A particle in a floor plan of 15 rectangles

· · A · · · ·
B · C D E · ·
F G H I J · ·
K L · · M N O

The columns are 1, 1, 2, 2, 1, 1 and 2 wide, and the rows, from the top, 1, 2, 4 and 3 high. Bound the lowest eigenvalue λ of the continuum −∇² in the lettered region, with ψ = 0 on its walls. How much does λ rise when one rectangle is removed?

Bounds, including those on each rise, are rounded outwards (lower ones down, upper ones up). Gaps and rises come from the printed bounds.

Enlarging the region lowers λ, so the enclosing 10×10 box gives λ ≥ π²(1/100 + 1/100) ≥ 0.1973. Rounding it into a disc of the same area 60 also lowers it (Faber–Krahn), so λ ≥ 2.4048²π/60 ≥ 0.3028. Along a wall-to-wall chord of length ℓ, the kinetic energy is at least π²/ℓ² per unit probability. Summed over the axis-parallel chords through a point, 1/ℓ² is 1/81 + 1/49 = 130/3969 in F and J; 1/49 + 1/49 = 2/49 in G and H; 1/49 + 1/36 = 85/1764 in I; 1/81 + 1/25 = 106/2025 in E; 1/49 + 1/25 = 74/1225 in C; 1/36 + 1/25 = 61/900 in D; and no less in A, B, K, L, M, N and O. So λ ≥ 130π²/3969 ≥ 0.3232.

The inscribed 5×6 rectangle CDEHIJ gives λ ≤ 61π²/900 ≤ 0.6690. A better trial state mixes the normalized ground states of two rectangles, each extended by zero: u₁ on CDEHIJ (5×6, level 0.6690) and u₂ on FGHIJ (7×4, level 0.8183). Where they overlap, (∫uᵢuⱼ, ∫∇uᵢ·∇uⱼ) is (0.695, 0.331) for u₁u₂. These are rounded to the safe side, and ψ = 2u₁ + u₂ has ∫ψ² ≥ 7.78 and ∫|∇ψ|² ≤ 4.8183, so λ ≤ 0.6194.

Hersch's method gives each shared edge its own number p, and adds p∫ψ² over that edge to the energy on one side and −p∫ψ² on the other, which changes nothing in total. Each rectangle then separates into intervals with these Robin coefficients at their ends (∞ at walls), and λ is at least the lowest rectangle's level. The table gives each interval's two coefficients and its ground state, with rounded constants and coordinates measured within the rectangle, and adds up the exact levels, each rounded down.

rectangle | x ends: ground state | y ends: ground state | level ≥
A | (∞, ∞): sin(πx/2) | (−1.57, ∞): sinh(1.38(1−y)) | 2.467 − 1.918 = 0.549
B | (∞, ∞): sin(πx) | (−3.05, ∞): sinh(3.05(2−y)) | 9.869 − 9.303 = 0.566
C | (∞, 0.07): sin(0.828x) | (−0.51, 1.57): sinh(0.402(2−y) + 0.26) | 0.684 − 0.162 = 0.522
D | (−0.07, 0.94): sin(0.478(2−x) + 0.47) | (−0.29, ∞): sin(0.538(2−y)) | 0.228 + 0.289 = 0.517
E | (−0.94, ∞): sin(0.422(1−x)) | (−0.25, ∞): sin(0.583(2−y)) | 0.177 + 0.339 = 0.516
F | (∞, −0.94): sin(0.422x) | (0.84, 3.05): sin(0.586(4−y) + 0.19) | 0.177 + 0.343 = 0.520
G | (0.94, −0.46): sin(0.203x + 0.21) | (1.71, ∞): sin(0.690(4−y)) | 0.041 + 0.475 = 0.516
H | (0.46, 0.03): cos(0.439x − 0.81) | (∞, 0.51): sin(0.574y) | 0.192 + 0.329 = 0.521
I | (−0.03, 0.89): sin(0.500(2−x) + 0.51) | (∞, 0.29): sin(0.520y) | 0.249 + 0.270 = 0.519
J | (−0.89, ∞): sin(0.568(1−x)) | (1.81, 0.25): sin(0.456y + 0.25) | 0.322 + 0.208 = 0.530
K | (∞, −0.56): sin(1.10x) | (∞, −0.84): sinh(0.828y) | 1.209 − 0.687 = 0.522
L | (0.56, ∞): sin(1.86(1−x)) | (∞, −1.71): sinh(1.71y) | 3.470 − 2.924 = 0.546
M | (∞, 0.77): sin(1.95x) | (∞, −1.81): sinh(1.81y) | 3.792 − 3.276 = 0.516
N | (−0.77, 0.83): sinh(0.754(1−x) + 1.5) | (∞, ∞): sin(πy/3) | −0.569 + 1.096 = 0.527
O | (−0.83, ∞): sinh(0.752(2−x)) | (∞, ∞): sin(πy/3) | −0.566 + 1.096 = 0.530

Hence λ ≥ 0.516, set by E, G and M. Subdividing tightens this. Each row below uses the optimal p on its grid for the lower bound, and Rayleigh–Ritz with piecewise biquadratic functions for the upper one. Graded parts grow as 1:3:5:… from both ends.

parts per side | numbers p | functions | lower | upper | gap/upper | time
1 | 17 | 35 | 0.520 | 0.563 | 7.6% | 7 ms
2 equal | 94 | 189 | 0.534 | 0.556 | 4.0% | 20 ms
4 equal | 428 | 857 | 0.543 | 0.554 | 2.0% | 50 ms
8 equal | 1816 | 3633 | 0.5480 | 0.5527 | 0.85% | 0.2 s
8 graded | 1816 | 3633 | 0.5500 | 0.5523 | 0.42% | 0.2 s
16 graded | 7472 | 14945 | 0.55150 | 0.55215 | 0.12% | 1.0 s

The certificate's 0.516 closes 84% of the gap between the chords' 0.3232 and the upper bound 0.55215.

Removing a rectangle can only raise λ. The same method encloses the new level, here for seven of the rectangles, favouring the well-occupied ones, beside the (uncertified) probability that each held before. Rises are measured from [0.55150, 0.55215].

removed | probability | lower | upper | rise
C, which cuts off A | 6.0% | 0.7388 | 0.7404 | 33% to 35%
D | 8.4% | 0.7432 | 0.7452 | 34% to 36%
E | 0.5% | 0.5918 | 0.5936 | 7.1% to 7.7%
H, which cuts off BFGKL | 39% | 1.304 | 1.307 | 136% to 137%
I | 38% | 1.113 | 1.117 | 101% to 103%
J, which cuts off MNO | 2.3% | 0.6574 | 0.6593 | 19% to 20%
L | <0.1% | 0.5546 | 0.5557 | 0.44% to 0.77%